A moment hierarchy for spins 1/2 on a polyhedron of 28 triangles and 4 quadrilaterals

All 20 sites have spin s = 1/2. H = Σ J Sᵢ·Sⱼ over 50 bonds:
J = 1 on the path 1–2–…–20, 1–4, 1–12, 1–14, 2–4, 2–9, 2–12, 3–8, 3–9, 4–6, 4–7, 5–14, 5–19, 6–19, 6–20, 7–20, 8–10, 8–17, 8–20, 9–11, 9–12, 10–16, 11–13, 11–16, 12–14, 13–16, 14–19, 15–18, 15–19, 16–18, 17–20, 18–20
It has 1,048,576 states and 8 site symmetries. Enclose its ground-state energy E₀.

Bounds are rounded outwards (lower ones down, upper ones up). Gaps and percentages come from the printed bounds.

Luttinger–Tisza. As a matrix, J + diag(μ) ⪰ 0 for μ = 2.35 on {1,3,5,7,10,13,15,17}, 2.26 on {2,6,11,18}, 3.5 on {4,16}, 4.09 on {8,14} and 1.88 on {9,12,19,20}. Then H + ½Σ μSᵢ² is a sum of squares, and E₀ ≥ −½Σ μ s(s+1) = −½(8×2.35×0.75 + 4×2.26×0.75 + 2×3.5×0.75 + 2×4.09×0.75 + 4×1.88×0.75) ≥ −18.953. With s² instead, unentangled states have ⟨H⟩ ≥ −6.318.

Or split H into solvable pieces and their symmetry images, and add up the minima. S(A) sums the spins on the sites A:
  0.5 S₄·S(1,3,5,7) ≥ −0.5×(1/2)×(2 + 1) = −0.75; likewise S₁₆·S(10,13,15,17)
  0.5 S₈·S(3,7,10,17) ≥ −0.5×(1/2)×(2 + 1) = −0.75; likewise S₁₄·S(1,5,13,15)
  0.25 S(1,2,4)² ≥ 0.25×(1/2)×(3/2) = 0.1875 [8 images]
  0.25 S(1,2,12)² ≥ 0.25×(1/2)×(3/2) = 0.1875 [8 images]
  0.25 S(1,12,14)² ≥ 0.25×(1/2)×(3/2) = 0.1875 [8 images]
  0.25 S(2,9,12)² ≥ 0.25×(1/2)×(3/2) = 0.1875; likewise S(6,19,20)², S(9,11,12)² and S(18,19,20)²
Pairs in several pieces get their full J: 2×0.5 = 1 on 1–2, 1–4, 1–12, 1–14, 2–4, 2–9, 8–9, 9–12 (and pairs equivalent by symmetry). Subtract the squares' s(s+1) terms, 21×0.75 = 15.75. So E₀ ≥ −2×0.75 − 2×0.75 + 8×0.1875 + 8×0.1875 + 8×0.1875 + 4×0.1875 − 15.75 = −13.5. Luttinger–Tisza's optimum would make 0.5 S₈·S(3,7,10,17) ≈ −1.32, below its minimum.

From above, couple spins of sizes a and b to c (a ⊗ b → c), step by step. In a coupled state Sᵢ acts as gᵢS(A) (projection theorem), with g = 1 at first. Joining A to B adds the energy K times the product S(A)·S(B), where K = Σ J gᵢgⱼ over the bonds between them:
  Align S(1,5) to 1: g = 1/2.
  Align S(3,12) to 1: g = 1/2.
  Align S(4,14) to 1: g = 1/2.
  Align S(7,19) to 1: g = 1/2.
  Align S(8,16) to 1: g = 1/2.
  Align S(9,13) to 1: g = 1/2.
  Align S(10,17) to 1: g = 1/2.
  Align S(15,20) to 1: g = 1/2.
  S(9,13) with S₁₁, 1 ⊗ 1/2 → 1/2: product (0.75 − 2 − 0.75)/2 = −1, K = 2×1×(1/2) = 1, energy −1; g scales by (2 − 1)/0.75 = 4/3 and −1/3.
  S₂ with S(3,12), 1/2 ⊗ 1 → 1/2: product (0.75 − 0.75 − 2)/2 = −1, K = 2×1×(1/2) = 1, energy −1; g scales by (0.75 − 1)/0.75 = −1/3 and 4/3.
  S(1,5) with S(4,14), 1 ⊗ 1 → 0: product (0 − 2 − 2)/2 = −2, K = 4×1×(1/2)×(1/2) = 1, energy −2.
  S₆ with S(7,19), 1/2 ⊗ 1 → 1/2: product (0.75 − 0.75 − 2)/2 = −1, K = 2×1×(1/2) = 1, energy −1; g scales by (0.75 − 1)/0.75 = −1/3 and 4/3.
  S(2,3,12) with S(9,11,13), 1/2 ⊗ 1/2 → 0: product (0 − 0.75 − 0.75)/2 = −0.75, K = 2×1×(−1/3)×(2/3) + 3×1×(2/3)×(2/3) = 8/9, energy −2/3.
  S(6,7,19) with S(15,20), 1/2 ⊗ 1 → 1/2: product (0.75 − 0.75 − 2)/2 = −1, K = 1×(−1/3)×(1/2) + 3×1×(1/2)×(2/3) = 5/6, energy −5/6; g scales by (0.75 − 1)/0.75 = −1/3 and 4/3.
  S(8,16) with S(10,17), 1 ⊗ 1 → 0: product (0 − 2 − 2)/2 = −2, K = 4×1×(1/2)×(1/2) = 1, energy −2.
  S(6,7,15,19,20) with S₁₈, 1/2 ⊗ 1/2 → 0: product (0 − 0.75 − 0.75)/2 = −0.75, K = 2×1×(2/3) + 1×(−2/9) = 10/9, energy −5/6.
So E₀ ≤ −3×1 − 2×2 − 2/3 − 2×5/6 = −28/3, with S = 0.

Matrix-product states of spin 0 keeping 10, 30, 100 and 252 multiplets (3 s) certify E₀ ≤ −10.361, −10.427, −10.430 and −10.430. From below, minimize ⟨H⟩ over moments that obey ⟨O†O⟩ ≥ 0 for O in a growing span of operators, and two commutator conditions that any ground state meets. Quadratics are Sᵢ·Sⱼ, Sᵢ×Sⱼ and the symmetric traceless tensors SᵢᵃSⱼᵇ. Gaps are relative to the best trial energy, −10.430:
  the identity and the 20 spins, which is Luttinger–Tisza with the best μ (36 moments, <0.1 s): E₀ ≥ −18.896, gap 81%
  + quadratics on the 50 bonds (456 moments, 0.4 s): E₀ ≥ −11.421, gap 9.5%
  + quadratics on 132 pairs within distance 2 (1839 moments, 4 s): E₀ ≥ −11.191, gap 7.3%
  + quadratics on all 190 pairs (1986 moments, 9 s): E₀ ≥ −11.039, gap 5.8%
  + ⟨[H, Sᵢ·Sⱼ×Sₖ]⟩ = 0 (1986 moments, 8 s): E₀ ≥ −11.009, gap 5.6%
  + ⟨[O†, [H, O]]⟩ ≥ 0 (1986 moments, 47 s): E₀ ≥ −10.906, gap 4.6%
So −0.5453 ≤ E₀/20 ≤ −0.5215. Entanglement gains at least −6.318 + 10.43 = 4.112, and the enclosure's width, 0.476, is 12% of that.

The quadratics gain 7.857 in reaching −11.039. That bound falls to −11.190 (2% of the gain lost) without Sᵢ·Sⱼ, falls to −11.172 (2% of the gain lost) without Sᵢ×Sⱼ and falls to −11.063 (under 1% of the gain lost) without the tensors.

Uncertified mean ⟨Sᵢ·Sⱼ⟩ in the last relaxation (trial state in brackets), for 64 of the 190 pairs:
  distance 1: −0.323 (−0.429) on 8 pairs like 1–2, −0.309 (−0.324) on 8 pairs like 1–4, −0.157 (−0.107) on 8 pairs like 1–12, −0.303 (−0.287) on 8 pairs like 1–14, 0.038 (0.181) on 4 pairs like 2–4, −0.169 (−0.066) on 8 pairs like 2–9, −0.083 (−0.081) on 4 pairs like 8–9
  distance 2: 0.153 (0.158) on 4 pairs like 1–3
  distance 3: −0.120 (−0.145) on 8 pairs like 1–8
  distance 4: 0.095 (0.093) on 4 pairs like 1–17
The pieces' gap of 29% arises as the trial state's unrounded correlations give 0.5 S₄·S(1,3,5,7) ≈ −0.65 against −0.75, 0.5 S₈·S(3,7,10,17) ≈ −0.57 against −0.75, 0.25 S(1,2,4)² ≈ 0.28 against 0.1875, 0.25 S(1,2,12)² ≈ 0.26 against 0.1875, 0.25 S(1,12,14)² ≈ 0.33 against 0.1875 and 0.25 S(2,9,12)² ≈ 0.22 against 0.1875.

With ⟨H⟩ at most the trial energy, quadratics and commutators certify that in any ground state ⟨Sᵢ·Sⱼ⟩, averaged over the 4 pairs like 2–4, is in [−0.322, 0.226], which leaves its sign open. Likewise S(S+1) ≤ 5.4, so the total spin is at most 1.